Moment hierarchy for the transverse-field Ising ferromagnet on the square-kagome lattice with centred triangles, J = (−1, −1, −1, −1), h = 3

Spins 1/2 with Pauli matrices X, Y, Z sit on the infinite square-kagome lattice with centred triangles. Its 2D cell has ten sites (A1, A2, B1 to B4, C1 to C4), and B3(0,−1) is B3 shifted by (0,−1) cells. Each cell's 24 bonds form four symmetry classes:
class 1, J₁ = −1: A1–B1, A1–B2, A1–B3(0,−1), A1–B4(0,−1), A2–B1(1,0), A2–B2, A2–B3, A2–B4(1,0) (making a connected net)
class 2, J₂ = −1: B1–B2, B1–B4, B2–B3, B3–B4 (making squares)
class 3, J₃ = −1: A1–C1, A1–C2(0,−1), A2–C3(1,0), A2–C4 (spokes, making three-site paths)
class 4, J₄ = −1: B1–C1, B1–C3, B2–C1, B2–C4, B3–C2, B3–C4, B4–C2, B4–C3 (spokes, making octagons)
H = Σ J ZᵢZⱼ − h Σ Xᵢ counts each bond once, with h = 3. Bound the ground-state energy per site, e.

Bounds and proved ranges are rounded outwards (lower ends down, upper ends up), and a tiny safety margin can shift even round values. Gaps and percentages come from the printed numbers.

Let z₁, z₂, z₃, z₄ be the means of ⟨ZZ⟩ over each class and x(A), x(B), x(C) those of ⟨X⟩ over each letter's sites. Then e = −0.8 z₁ − 0.4 z₂ − 0.4 z₃ − 0.8 z₄ − 0.6 x(A) − 1.2 x(B) − 1.2 x(C). Squares give a first bound. Products are symmetrized, so that anticommuting strings cancel, and a string outside H is bounded by ±1.
Call A1 site 0 and B1, B2, B3(0,−1), B4(0,−1), C1, C2(0,−1) sites 1 to 6, with T₁ = Z₀Z₁+Z₀Z₂+Z₀Z₃+Z₀Z₄, T₂ = Z₀Z₅+Z₀Z₆ and T₃ = X₀. For V = −1.34 + 0.22 T₁ + 0.02 T₂ + T₃,
  0 ≤ V² = 1.7956 − 0.5896 T₁ − 0.0536 T₂ − 2.68 T₃ + 0.0484 T₁² + 0.0088 T₁T₂ + 0.44 T₁T₃ + 0.0004 T₂² + 0.04 T₂T₃ + T₃².
On average T₁ = 4z₁, T₂ = 2z₃, T₃ = x(A), T₁² ≤ 12 + 4z₂, T₁T₂ ≤ 4 + 4z₄, T₁T₃ = 0, T₂² ≤ 4, T₂T₃ = 0 and T₃² = 1, so −2.3584 z₁ + 0.1936 z₂ − 0.1072 z₃ + 0.0352 z₄ − 2.68 x(A) ≥ −3.4132.
Call B1 site 0 and A1, A2(−1,0), B2, B4, C1, C3 sites 1 to 6, with T₁ = Z₀Z₁+Z₀Z₂, T₂ = Z₀Z₃+Z₀Z₄, T₃ = Z₀Z₅+Z₀Z₆ and T₄ = X₀. For V = −1.34 + 0.22 T₁ + 0.22 T₂ + 0.02 T₃ + T₄,
  0 ≤ V² = 1.7956 − 0.5896 T₁ − 0.5896 T₂ − 0.0536 T₃ − 2.68 T₄ + 0.0484 T₁² + 0.0968 T₁T₂ + 0.0088 T₁T₃ + 0.44 T₁T₄ + 0.0484 T₂² + 0.0088 T₂T₃ + 0.44 T₂T₄ + 0.0004 T₃² + 0.04 T₃T₄ + T₄².
On average T₁ = 2z₁, T₂ = 2z₂, T₃ = 2z₄, T₄ = x(B), T₁² ≤ 4, T₁T₂ ≤ 2 + 2z₁, T₁T₃ ≤ 2 + 2z₃, T₁T₄ = 0, T₂² ≤ 4, T₂T₃ ≤ 2 + 2z₄, T₂T₄ = 0, T₃² ≤ 4, T₃T₄ = 0 and T₄² = 1, so −0.9856 z₁ − 1.1792 z₂ + 0.0176 z₃ − 0.0896 z₄ − 2.68 x(B) ≥ −3.4132.
Call C1 site 0 and A1, B1, B2 sites 1 to 3, with T₁ = Z₀Z₁, T₂ = Z₀Z₂+Z₀Z₃ and T₃ = X₀. For V = −1.3 + 0.32 T₁ + 0.32 T₂ + T₃,
  0 ≤ V² = 1.69 − 0.832 T₁ − 0.832 T₂ − 2.6 T₃ + 0.1024 T₁² + 0.2048 T₁T₂ + 0.64 T₁T₃ + 0.1024 T₂² + 0.64 T₂T₃ + T₃².
On average T₁ = z₃, T₂ = 2z₄, T₃ = x(C), T₁² = 1, T₁T₂ = 2z₁, T₁T₃ = 0, T₂² = 2 + 2z₂, T₂T₃ = 0 and T₃² = 1, so 0.4096 z₁ + 0.2048 z₂ − 0.832 z₃ − 1.664 z₄ − 2.6 x(C) ≥ −2.9972.
Multiplying by 15/67, 30/67 and 0.4614 and adding gives e ≥ −3.67536 + R, with the remainder R = −0.01968 z₁ − 0.00984 z₂ + 0.000005 z₃ + 0.000009 z₄ − 0.00036 x(C) (rounded away from zero). Since z₁ ≤ 1, z₂ ≤ 1, z₃ ≥ −1, z₄ ≥ −1 and x(C) ≤ 1, R ≥ −0.0299. So e ≥ −3.7053.

Any state bounds e from above. These repeat a unit along the given cell vectors, perhaps with commuting or disjoint gates on top, so that interval arithmetic can evaluate them on the infinite lattice.
optimized unit | repeated by | e ≤
ten unentangled spins | (1,0) (0,1) | −3.3905
ten spins with 24 commuting gates exp(−iθSᶻSᶻ), one a bond, in local axes | (1,0) (0,1) | −3.4121
one 11-site and one 9-site cluster | (1,1) (1,−1) | −3.4082
one 11-site and one 9-site cluster joined by four 4-site gates | (1,1) (1,−1) | −3.4146

The matrix ⟨P†Q⟩ over any list of operators is positive semidefinite in every state. A ground state averaged over symmetries keeps its energy, so entries can be equated under translations and 8 point operations, and many vanish or coincide by spin symmetries and time reversal. Optimizing over the remaining entries, or moments, is a semidefinite program, whose dual certificate is verified in interval arithmetic. Lists are centred on A1, B1 and C1, with 1 included, and reach is the sum of an operator's sites' distances from the centre, in bonds. For example, with A1, B1, C1, B2 as sites 0 to 3, the matrix's real part includes
P \ Q | Z₀ | Z₁ | Z₂ | Z₃ | iY₀
Z₀ | 1 | z₁ | z₃ | z₁ | x(A)
Z₁ | z₁ | 1 | z₄ | z₂ | 0
Z₂ | z₃ | z₄ | 1 | z₄ | 0
Z₃ | z₁ | z₂ | z₄ | 1 | 0
iY₀ | x(A) | 0 | 0 | 0 | 1

rung | operators added (how many at each centre) | moments | e ≥ | relative gap to −3.4146 | seconds
1 | X, Y, Z to reach 1 (21+21+12); H's own bond strings to reach 1 (6+6+3) | 66 | −3.5190 | 3.1% | <0.1
2 | X, Y, Z to reach 2 (57+54+39); H's own bond strings to reach 3 (24+24+15) | 355 | −3.4765 | 1.8% | 0.1
3 | other Pauli strings on bonds to reach 2 (96+96+48) | 1304 | −3.4375 | 0.67% | 0.8
4 | X, Y, Z to reach 4 (189+189+150); other Pauli strings on bonds to reach 3 (192+192+120) | 4264 | −3.4258 | 0.33% | 15

Starting from rung 3's −3.4375, each group of operators is either dropped or extended by one shell, and the extensions' gains were used to choose rung 4:
operators | e ≥ if dropped | next reach (how many) | moments | e ≥ if extended
X, Y, Z | −3.4649 | 3 (105+108+81) | 1967 | −3.4319
H's own bond strings | −3.4381 | 4 (38+36+25) | 1502 | −3.4373
other Pauli strings on bonds | −3.4765 | 3 (192+192+120) | 2630 | −3.4308
Dropping other Pauli strings on bonds costs most, 0.039 or 170% of that rung's gap. Of the extensions that were run, that of other Pauli strings on bonds gains most, 0.0067 or 29% of that rung's gap.

Rung 4 raises the −3.7053 worked out above to −3.4258, with a separate certificate that isn't printed. So −3.4258 ≤ e ≤ −3.4146, which is 0.0241 to 0.0353 below the unentangled state's −3.3905. Quantum Monte Carlo on 1000 sites at temperature 1/10 gives an uncertified −3.4169 ± 0.0009. Minimizing and maximizing a mean under rung 3 and e ≤ −3.4146 bounds it too.
symmetry-averaged mean | rung 4, uncertified | best trial state | proved range
z₁ | 0.644 | 0.660 | 0.470 to 0.773
z₂ | 0.646 | 0.662 | 0.459 to 0.786
z₃ | 0.514 | 0.522 | not run
z₄ | 0.515 | 0.523 | not run
x(A) | 0.603 | 0.584 | not run
x(B) | 0.603 | 0.584 | not run
x(C) | 0.792 | 0.786 | 0.677 to 0.892
ZZ on A1–C3 (2 steps) | 0.471 | not run | 0.283 to 0.632
ZZ on A1–B3 (2 steps) | 0.615 | not run | 0.405 to 0.769
ZZ on A1–C2 (3 steps) | 0.466 | not run | 0.243 to 0.642
ZZ on A1–C3(1,0) (3 steps) | 0.461 | not run | not run
ZZ on A1–A1(1,0) (4 steps) | 0.602 | not run | not run

At other values of h, rung 3 and a state with commuting gates, its repeating unit and angles chosen afresh for each row, give these bounds, beside some of the rung's uncertified means:
h | e ≥ | e ≤ | relative gap | x(A) | x(B) | x(C) | ZZ on A1–C3
0 | −2.4001 | −2.3999 | 0.0083% | 0.00 | 0.00 | 0.00 | 1.00
1 | −2.5164 | −2.5159 | 0.020% | 0.17 | 0.17 | 0.32 | 0.93
2 | −2.8628 | −2.8571 | 0.20% | 0.37 | 0.37 | 0.59 | 0.75
4 | −4.2297 | −4.1862 | 1.0% | 0.85 | 0.85 | 0.93 | 0.17
5 | −5.1569 | −5.1435 | 0.26% | 0.94 | 0.94 | 0.97 | 0.05
7 | −7.1012 | −7.0980 | 0.045% | 0.98 | 0.98 | 0.99 | 0.02